Weighted cluster bounds for the ionic Hubbard model on the tetragonal lattice of chains at n = 1/3

Spin-½ electrons move on an infinite three-dimensional lattice with sites A and B in each cell. Each cell's bonds, with the far end's cell offset in brackets, are of two types:
  α (chains): A–B, B–A(0,1,1), with t = 1
  β (between chains): B–A(1,0,0), B–A(0,1,0), B–A(0,0,1), A–B(1,−1,−1), with t = 0.7
Each site has six bonds.

  H = −Σ_bonds t T_ij + Σ_sites [U d_i + ε n_i],

with T_ij = Σ_σ (c†_iσ c_jσ + h.c.), n_i = n_i↑ + n_i↓ and d_i = n_i↑ n_i↓. Here U = 4; ε = −2 on A; ε = 2 on B. There are n = 1/3 electrons per site, or 2/3 per cell, and e is the ground-state energy per site. How well do clusters of 2 to 8 sites, and stars, bound e from below?

Bounds are rounded outwards (lower ones down, upper ones up), and levels are rounded down unless marked “about”. Unless stated otherwise, gaps and percentages come from the printed numbers.

Single bonds. Sharing each site's terms equally among its bonds writes H − μ Σ n_i, with μ = −4.6, as a sum of two-site operators h.
  α, 2 per cell (1 = A, 2 = B): h = −T_12 + (2/3)(d_1 + d_2) + (13/30) n_1 + 1.1 n_2. Its covalent and two ionic singlets form [[23/15, −√2, −√2], [−√2, 23/15, 0], [−√2, 0, 43/15]]. With N = 0 to 4 electrons the lowest levels are 0, 23/30 − (1/3)√10 ≥ −0.2875, −0.2391, 89/30 − (1/3)√10 ≥ 1.9125 and 4.4.
  β, 4 per cell (1 = B, 2 = A): h = −0.7 T_12 + (2/3)(d_1 + d_2) + 1.1 n_1 + (13/30) n_2. Its covalent and two ionic singlets form [[23/15, −0.7√2, −0.7√2], [−0.7√2, 43/15, 0], [−0.7√2, 0, 23/15]]. The levels are 0, 23/30 − (1/30)√541 ≥ −0.0087, 0.3314, 89/30 − (1/30)√541 ≥ 2.1913 and 4.4.
A cell has ⟨Σ n_i⟩ = 2/3, so e ≥ [2 × (−0.2875) + 4 × (−0.0087) − 4.6 × 2/3]/2 ≥ −1.8383.

Stars. Give each site its own terms, with μ = −2, and half of each of its bonds. Its neighbours then enter through a single orbital 2, with hopping ½√(Σt²).
  A: Σt² = 2 × 1² + 4 × 0.7², so h = −√0.99 T_12 + 4 d_1, with lowest levels 0, −0.3√11 ≥ −0.9950, −1.5952, 2 − 0.1√499 ≥ −0.2339 and 4 for N = 0 to 4.
  B: Σt² = 2 × 1² + 4 × 0.7², so h = −√0.99 T_12 + 4 d_1 + 4 n_1, with lowest levels 0, 2 − 0.1√499 ≥ −0.2339, −0.4604, 8 − 0.1√1699 ≥ 3.8781 and 12 for N = 0 to 4.
So e ≥ [−1.5952 − 0.4604 − 2 × 2/3]/2 ≥ −1.6945.

Upper bounds come from trial states. Uncorrelated sites, filled at random so as to minimize just the on-site terms, have energy −2/3. A Hartree–Fock state in a doubled cell (local spins up to 0.20, hardly any net spin) gives e ≤ −1.0794. Separate rods holding 2/3 of the bonds, in matrix-product states of bond dimension 50, give e ≤ −1.0020. A gap is the distance from a lower bound to −1.0794, relative to the energy −2/3 + 1.0794 ≈ 0.4127 gained over the uncorrelated sites.

Anderson's clusters. Averaging a ground state over the lattice's symmetries keeps its energy and gives equivalent terms equal means. So if a cluster operator h has the same total coefficient, for each type of term, as one cell of H − μ Σ n_i, then 2e − (2/3)μ = ⟨h⟩, which is at least the lowest level λ of h over all sectors of particle number and Sᶻ. Each bound has its own best μ, and a cluster's means refer to a mixture of the lowest states of h with the right density. The table gives the lower bound on e when each total is shared equally, and when the shares are optimized. Sites are named by position, so B100 is site B of cell (1,0,0).
row | sites | shape | bonds | largest sector | equal weights | optimized | gap | seconds
(a) | A000 B000 A001 | path | 1α 1β | 9 | −1.7157 | −1.6977 | 150% | <0.1
(b) | A011 B011 B100 A111 | 4-ring | 2α 2β | 36 | −1.6641 | −1.6641 | 142% | <0.1
(c) | A000 B000 A001 A011 | star | 2α 1β | 36 | −1.7867 | −1.6548 | 139% | <0.1
(d) | A000 B000 A001 B001 A011 | 4-ring, one dangling site | 3α 2β | 100 | −1.7449 | −1.6498 | 138% | 0.2
(e) | A000 B000 A001 A011 A100 | star | 2α 2β | 100 | −1.6578 | −1.6440 | 137% | 0.1
(f) | A011 B011 A022 B100 A111 B111 | two 4-rings | 4α 3β | 400 | −1.6754 | −1.6488 | 138% | 0.3
(g) | A000 B000 A001 A010 A011 A100 | star | 2α 3β | 400 | −1.5177 | −1.5174 | 106% | 0.2
(h) | A011 B011 A012 B100 A101 B101 A111 | three 4-rings | 3α 6β | 1225 | −1.5397 | −1.5148 | 106% | 0.8
(i) | A011 A100 B100 A101 A110 A111 A200 | star | 2α 4β | 1225 | −1.4099 | −1.4071 | 79% | 0.9
(j) | B010 A011 B011 A021 B100 A110 B110 A111 | six 4-rings | 4α 8β | 4900 | −1.4580 | −1.4580 | 92% | 2
(k) | A011 B011 A100 B100 A101 A110 A111 A200 | 4-ring, four dangling sites | 3α 5β | 4900 | −1.5340 | −1.3815 | 73% | 11
With equal weights (c), (d), (f), (h), (j) and (k) each lose to some smaller cluster. Optimized, (i) with 7 sites beats every equal-weight row. At equal size, optimized (c) beats (b), (e) beats (d), (g) beats (f), (i) beats (h) and (k) beats (j) despite having fewer bonds.

Number the sites as listed, from 1. Row (a) has bonds α 12, β 23. Its optimized weights, at μ = −4.2, round to
  h = −2 T_12 − 2.8 T_23 + 1.97 d_1 + 2.03 d_3 + 4 d_2 + 0.82 n_1 + 1.38 n_3 + 6.2 n_2.
With 0, 1, 2, … electrons the lowest levels are about 0.00, −0.595, −0.595, 1.37, 4.20, 13.19, 24.80. The proved minimum gives e ≥ [−0.5953 − 4.2 × 2/3]/2 ≥ −1.6977.

Row (e) has bonds α 12 24, β 23 25. Its optimized weights, at μ = −4.16, round to
  h = −2(T_12 + T_24)/2 − 2.8(T_23 + T_25)/2 + 1.67(d_1 + d_4)/2 + 2.33(d_3 + d_5)/2 + 4 d_2 + 0.85(n_1 + n_4)/2 + 1.31(n_3 + n_5)/2 + 6.16 n_2.
The levels are about 0.00, −0.35, −0.515, 0.03, 0.73, 1.78, 3.03, 4.51, 6.28, 13.83, 24.64. The proved minimum gives e ≥ [−0.5147 − 4.16 × 2/3]/2 ≥ −1.6441. Keeping more decimals of the minimum gives −1.6440.

Row (g) has bonds α 12 25, β 23 24 26. Its optimized weights, at μ = −1.63, round to
  h = −2(T_12 + T_25)/2 − 2.8(T_23 + T_24 + T_26)/3 + 1.74(d_1 + d_5)/2 + 2.26(d_3 + d_4 + d_6)/3 + 4 d_2 − 0.13(n_1 + n_5)/2 − 0.24(n_3 + n_4 + n_6)/3 + 3.63 n_2.
The levels are about 0.00, −1.06, −1.948, −1.947, −1.947, −1.912, −1.69, −1.04, −0.39, 0.33, 1.11, 6.28, 14.52. The proved minimum gives e ≥ [−1.9482 − 1.63 × 2/3]/2 ≥ −1.5175. A separate certificate, not shown, has less rounded coefficients, and its own minimum over all particle numbers gives −1.5174.

Row (i) has bonds α 23 36, β 13 34 35 37. In its certificate, at μ = −1.79, h is the sum over rows of the coefficient times the average of the operators.
operators | equal share | mean at equal shares (uncertified) | optimized coefficient, rounded
d_i on A, total 4:
  d_1, d_4, d_5, d_7 | 2/3 | 0.01 | 1.81
  d_2, d_6 | 1/3 | 0.03 | 2.19
n_i on A, total −0.21:
  n_1, n_4, n_5, n_7 | 2/3 | 0.38 | −0.14
  n_2, n_6 | 1/3 | 0.42 | −0.07
The terms that leave no choice add −2(T_23 + T_36)/2 − 2.8(T_13 + T_34 + T_35 + T_37)/4 + 4 d_3 + 3.79 n_3.
The levels are about 0.00, −0.88, −1.622, −1.619, −1.619, −1.602, −1.54, −1.32, −0.91, −0.50, −0.09, 0.69, 1.71, 6.85, 15.16. The proved minimum gives e ≥ [−1.6216 − 1.79 × 2/3]/2 ≥ −1.4075. A separate certificate with less rounded coefficients gives −1.4071. Equal weights let ⟨n_2⟩ exceed ⟨n_1⟩ by 0.04, and the optimum brings both to about 0.39.

Reweighting (i) gains 0.0028, or 0.8% of its gap at equal weights. By the unrounded bounds of separate runs, reweighting only d_i gives over 99% of that gain and only n_i gives 30%.

The gap 0.3277 of (i) splits among the terms of H by the difference of their uncertified means:
term | coefficient per site | mean in the bound | in the best trial state | part of the gap
T_ij on α bonds | −1 | 0.64308 | 0.38690 | 0.2562
T_ij on β bonds | −1.4 | 0.49959 | 0.26526 | 0.3281
d_i on A | 2 | 0.01653 | 0.02861 | 0.0242
d_i on B | 2 | 0.01134 | 0.00483 | −0.0130
n_i on A | −1 | 0.39348 | 0.52736 | −0.1339
n_i on B | 1 | 0.27318 | 0.13931 | −0.1339

Result: −1.3815 ≤ e ≤ −1.0794, a gap of 73%. The lower bound comes from row (k), by a separate certificate that is not shown.